Proving Temple's hypothesis for ¹A₁, ³A₁ and ³B₂ in HeH₃³⁺ (75° rhombus, R = 1.5 bohr)

Two electrons move in the continuum around fixed nuclei: He, H(1), H(2) and H(3) go round a rhombus of side R, whose angle at He is 75°, where R = 1.5. In atomic units Ĥ = h₁ + h₂ + 1/r₁₂, with h = −∇²/2 − 2/r_He − 1/r_H(1) − 1/r_H(2) − 1/r_H(3). Energies omit the nuclear repulsion, 2·1/1.5 + 2·2/1.5 + 1/1.826 + 2/2.38 ≈ 5.388. The point group is C2v, with He at (0, 0, 0.95), H(1) at (0, 0.91, −0.24), H(2) at (0, 0, −1.43) and H(3) at (0, −0.91, −0.24). In each of the sectors ¹A₁ (totally symmetric), ³A₁ and ³B₂ (transforming like y), the levels are E₀ ≤ E₁ ≤ …, with each multiplet counted once. How much repulsion must a bound on E₁ keep for Temple's inequality to bound E₀?

Bounds are rounded outwards (lower ones and ρ down, upper ones up). Gaps and widths come from the printed numbers, and the gaps are rounded up.

For a normalized ψ of K symmetrized correlated Gaussians, λ = ⟨Ĥ⟩ is an upper bound and r = (Ĥ − λ)ψ is the residual. If λ < ρ ≤ E₁, then (Ĥ − E₀)(Ĥ − ρ) ≥ 0, which gives Temple's E₀ ≥ λ − ‖r‖²/(ρ − λ). Even with half its kinetic energy, h is certified to stay above −6.3. So with T the electrons' kinetic energy and any s > 0, Ĥ + c ≥ (T + s)/2 for c = 12.6 + s/2. Dividing the product by Ĥ + c discounts the residual's short wavelengths, and gives the weighted bound E₀ ≥ λ − μ(ρ + c)/(ρ − λ) for a certified μ ≥ 2⟨r|(T + s)⁻¹|r⟩. Both norms are rounded up far enough to cover the rounding of λ.

The states of h below −0.59 are counted by the eigenvalues above 1 of its Birman–Schwinger kernel. Expanding that in 2024 Sturmians, with a bound on the rest, shows that eigenvalue number 30 is at most 0.968, so there are only 29: 12×a₁ + 7×b₂ + 7×b₁ + 3×a₂. Gaussian orbitals |i⟩ approximate those, and 5×a₁ + 2×b₂ + 2×b₁ + a₂ more, marked °, allow for correlation. Bounds on their residuals prove h ≥ Σ eᵢ|i⟩⟨i| − 0.59(1 − P), where P projects on all 39. These are the main ones used below, with their radius about the centre of charge, their mean inverse distance from each kind of centre (which shows where they sit) and their e:

orbital | √⟨r²⟩ | ⟨1/r_He⟩ | ⟨1/r_H(1)⟩ | ⟨1/r_H(2)⟩ | e
1a₁ | 1.12 | 1.81 | 0.78 | 0.50 | −3.874
2a₁ | 1.41 | 0.91 | 0.84 | 0.97 | −2.804
1b₂ | 1.53 | 0.66 | 0.97 | 0.57 | −2.365
3a₁ | 2.0 | 0.63 | 0.67 | 0.98 | −1.755
4a₁ | 2.5 | 0.62 | 0.48 | 0.38 | −1.575
2b₂ | 2.3 | 0.56 | 0.53 | 0.48 | −1.401
5a₁ | 2.8 | 0.46 | 0.45 | 0.42 | −1.234
3b₂ | 3.3 | 0.36 | 0.45 | 0.35 | −1.137
7a₁ | 4.2 | 0.32 | 0.32 | 0.38 | −0.892
5b₂ | 4.6 | 0.30 | 0.30 | 0.27 | −0.774
13a₁° | 3.0 | 0.65 | 0.60 | 0.74 | −0.471
15a₁° | 2.3 | 1.04 | 0.66 | 0.80 | −0.380
8b₂° | 2.9 | 0.86 | 0.71 | 0.43 | −0.329
17a₁° | 3.0 | 1.40 | 0.58 | 0.51 | −0.170

Without repulsion a configuration has its bare energy, the sum of its e. A state with an electron outside P is only known to lie above −3.874 − 0.59 = −4.464, a ceiling on every bound from these orbitals. Bazley's projection restores part of the repulsion: by Cauchy–Schwarz, 1/r₁₂ is at least the operator that is (Q r₁₂ Q)⁻¹ on a set Q of configurations and 0 elsewhere, so that replacement lowers every level. A bound is set either by an eigenvalue of the matrix inside Q or by something left outside. Q starts from the lowest two configurations. Each later step adds the lowest one outside if that holds the bound down, and otherwise the one that gains most at that step. The first few give a certificate: with their bare energies D on a diagonal and a rounded matrix M ≥ Q r₁₂ Q, completing squares in D + M⁻¹ − x leaves as many negative ones as there are eigenvalues below x. That is done with the exact M⁻¹ and shown rounded, without terms under 0.0005, and rounding M and x can leave it a little below the table's row for the same configurations. The conclusions use each table's last row, and not these short certificates. Each table also shows how far below λ the two bounds on E₀ fall with that ρ, rounded up.

¹A₁ has 17·18/2 (a₁⊗a₁) + 9·10/2 (b₂⊗b₂) + 9·10/2 (b₁⊗b₁) + 4·5/2 (a₂⊗a₂) = 253 configurations. With K = 256 (59 s), λ = −6.7457853, ‖r‖² = 0.0735, s = 2, c = 13.6 and μ = 4.60×10⁻⁶.

added to Q | its bare energy | ρ set by | ρ | ρ − λ | Temple gap | weighted gap
nothing |  | 1a₁ 2a₁ | −6.678 | 0.0677853 | 1.09 | 0.0004698
(1a₁)² | −3.874 − 3.874 = −7.748 | 1a₁ 2a₁ | −6.678 | 0.0677853 | 1.09 | 0.0004698
1a₁ 2a₁ | −3.874 − 2.804 = −6.678 | Q's matrix | −5.991 | 0.7547853 | 0.0974 | 0.0000464
1a₁ 3a₁ | −3.874 − 1.755 = −5.629 | Q's matrix | −5.973 | 0.7727853 | 0.0952 | 0.0000454
1a₁ 5a₁ | −3.874 − 1.234 = −5.108 | Q's matrix | −5.966 | 0.7797853 | 0.0943 | 0.0000451
1a₁ 17a₁° | −3.874 − 0.170 = −4.044 | Q's matrix | −5.959 | 0.7867853 | 0.0935 | 0.0000447
2a₁ 4a₁ | −2.804 − 1.575 = −4.379 | Q's matrix | −5.954 | 0.7917853 | 0.0929 | 0.0000445
all 253 |  | Q's matrix | −5.896 | 0.8497853 | 0.0865 | 0.0000418

Dropping the repulsion already gives ρ > λ. For the first three, with x = −5.974:

rows of M | rows of M⁻¹, to four decimals | diagonal of D + M⁻¹ − x
1.182  −0.288  0.041 | 0.8857  0.1655  0.0176 | −0.8883
−0.288  1.590  −0.456 | 0.1655  0.6991  0.1402 | −0.0049
0.041  −0.456  2.226 | 0.0176  0.1402  0.4776 | 0.8226

The quadratic form is about −0.888(v₁ − 0.186v₂ − 0.020v₃)² + 0.823(v₃ + 0.174v₂)² + 0.0009v₂². Outside Q nothing is below (2a₁)² at −5.608, so E₁ ≥ −5.974, against the table's −5.973.

³A₁ has 17·16/2 (a₁⊗a₁) + 9·8/2 (b₂⊗b₂) + 9·8/2 (b₁⊗b₁) + 4·3/2 (a₂⊗a₂) = 214 configurations. With K = 256 (62 s), λ = −6.1206676, ‖r‖² = 0.0765, s = 2, c = 13.6 and μ = 5.34×10⁻⁶.

added to Q | its bare energy | ρ set by | ρ | ρ − λ | Temple gap | weighted gap
nothing |  | 1a₁ 3a₁ | −5.629 | 0.4916676 | 0.156 | 0.0000866
1a₁ 2a₁ | −3.874 − 2.804 = −6.678 | 1a₁ 3a₁ | −5.629 | 0.4916676 | 0.156 | 0.0000866
1a₁ 3a₁ | −3.874 − 1.755 = −5.629 | 1a₁ 4a₁ | −5.449 | 0.6716676 | 0.114 | 0.0000649
1a₁ 4a₁ | −3.874 − 1.575 = −5.449 | Q's matrix | −5.179 | 0.9416676 | 0.0813 | 0.0000478
1a₁ 7a₁ | −3.874 − 0.892 = −4.766 | Q's matrix | −5.172 | 0.9486676 | 0.0807 | 0.0000475
1a₁ 13a₁° | −3.874 − 0.471 = −4.345 | Q's matrix | −5.167 | 0.9536676 | 0.0803 | 0.0000473
1a₁ 15a₁° | −3.874 − 0.380 = −4.254 | Q's matrix | −5.163 | 0.9576676 | 0.0799 | 0.0000471
all 214 |  | Q's matrix | −5.140 | 0.9806676 | 0.0781 | 0.0000461

Dropping the repulsion already gives ρ > λ. For the first three, with x = −5.179:

rows of M | rows of M⁻¹, to four decimals | diagonal of D + M⁻¹ − x
1.987  −0.328  −0.050 | 0.5156  0.0734  0.0100 | −0.9834
−0.328  2.301  0.026 | 0.0734  0.4451  −0.0033 | −0.0049
−0.050  0.026  2.389 | 0.0100  −0.0033  0.4188 | 0.1488

The quadratic form is about −0.983(v₁ − 0.075v₂ − 0.010v₃)² + 0.149(v₃ − 0.017v₂)² + 0.0005v₂². Outside Q nothing is below 1a₁ 5a₁ at −5.108, so E₁ ≥ −5.179.

³B₂ has 17·9 (a₁⊗b₂) + 9·4 (b₁⊗a₂) = 189 configurations. With K = 256 (65 s), λ = −5.6598745, ‖r‖² = 0.0634, s = 2, c = 13.6 and μ = 6.84×10⁻⁶.

added to Q | its bare energy | ρ set by | ρ | ρ − λ | Temple gap | weighted gap
nothing |  | 1a₁ 2b₂ | −5.275 | 0.3848745 | 0.165 | 0.0001480
1a₁ 1b₂ | −3.874 − 2.365 = −6.239 | 1a₁ 2b₂ | −5.275 | 0.3848745 | 0.165 | 0.0001480
1a₁ 2b₂ | −3.874 − 1.401 = −5.275 | 2a₁ 1b₂ | −5.169 | 0.4908745 | 0.130 | 0.0001175
2a₁ 1b₂ | −2.804 − 2.365 = −5.169 | 1a₁ 3b₂ | −5.011 | 0.6488745 | 0.0978 | 0.0000906
1a₁ 3b₂ | −3.874 − 1.137 = −5.011 | Q's matrix | −4.850 | 0.8098745 | 0.0783 | 0.0000740
1a₁ 5b₂ | −3.874 − 0.774 = −4.648 | Q's matrix | −4.844 | 0.8158745 | 0.0778 | 0.0000735
1a₁ 8b₂° | −3.874 − 0.329 = −4.203 | Q's matrix | −4.837 | 0.8228745 | 0.0771 | 0.0000729
all 189 |  | Q's matrix | −4.821 | 0.8388745 | 0.0756 | 0.0000716

Dropping the repulsion already gives ρ > λ. For the first three, with x = −4.85:

rows of M | rows of M⁻¹, to four decimals | diagonal of D + M⁻¹ − x
1.918  −0.151  −0.073 | 0.5248  0.0342  0.0198 | −0.8642
−0.151  2.359  −0.073 | 0.0342  0.4266  0.0163 | 0.0016
−0.073  −0.073  2.064 | 0.0198  0.0163  0.4858 | 0.1668

The quadratic form is about −0.864(v₁ − 0.040v₂ − 0.023v₃)² + 0.167(v₃ + 0.102v₂)² + 0.0012v₂². Outside Q nothing is below 1a₁ 3b₂ at −5.011, so E₁ ≥ −5.011.

Below, E₀ is enclosed by λ and the smallest gap. Separate Ritz calculations bound E₁ from above. The width of E₀'s enclosure is given relative to the ionization energy (the ion's ground energy, from a separate trial function, less this level's upper bound: −3.870 + 6.745 = 2.875 for ¹A₁, −3.870 + 6.120 = 2.250 for ³A₁, −3.870 + 5.659 = 1.789 for ³B₂).

sector | leading configurations of E₀ → E₁ (uncertified) | E₀ | width | E₁ | E₁ − E₀
¹A₁ | (1a₁)² (91%) → 1a₁ 2a₁ (84%) | [−6.7458271, −6.7457853] | 0.0015% | [−5.896, −5.845] | [0.849, 0.901]
³A₁ | 1a₁ 2a₁ (98%) → 1a₁ 3a₁ (96%) | [−6.1207137, −6.1206676] | 0.0020% | [−5.14, −5.120] | [0.980, 1.001]
³B₂ | 1a₁ 1b₂ (98%) → 1a₁ 2b₂ (91%) | [−5.6599461, −5.6598745] | 0.0040% | [−4.821, −4.805] | [0.838, 0.855]

The second Ritz value of ψ's Gaussians, −5.114 in ³A₁ and −4.797 in ³B₂, is above E₁ and would be a false ρ. The lowest triplet is ³A₁, as the same methods give ³B₂ ≥ −5.6599461, ³B₁ ≥ −5.272 and ³A₂ ≥ −4.694.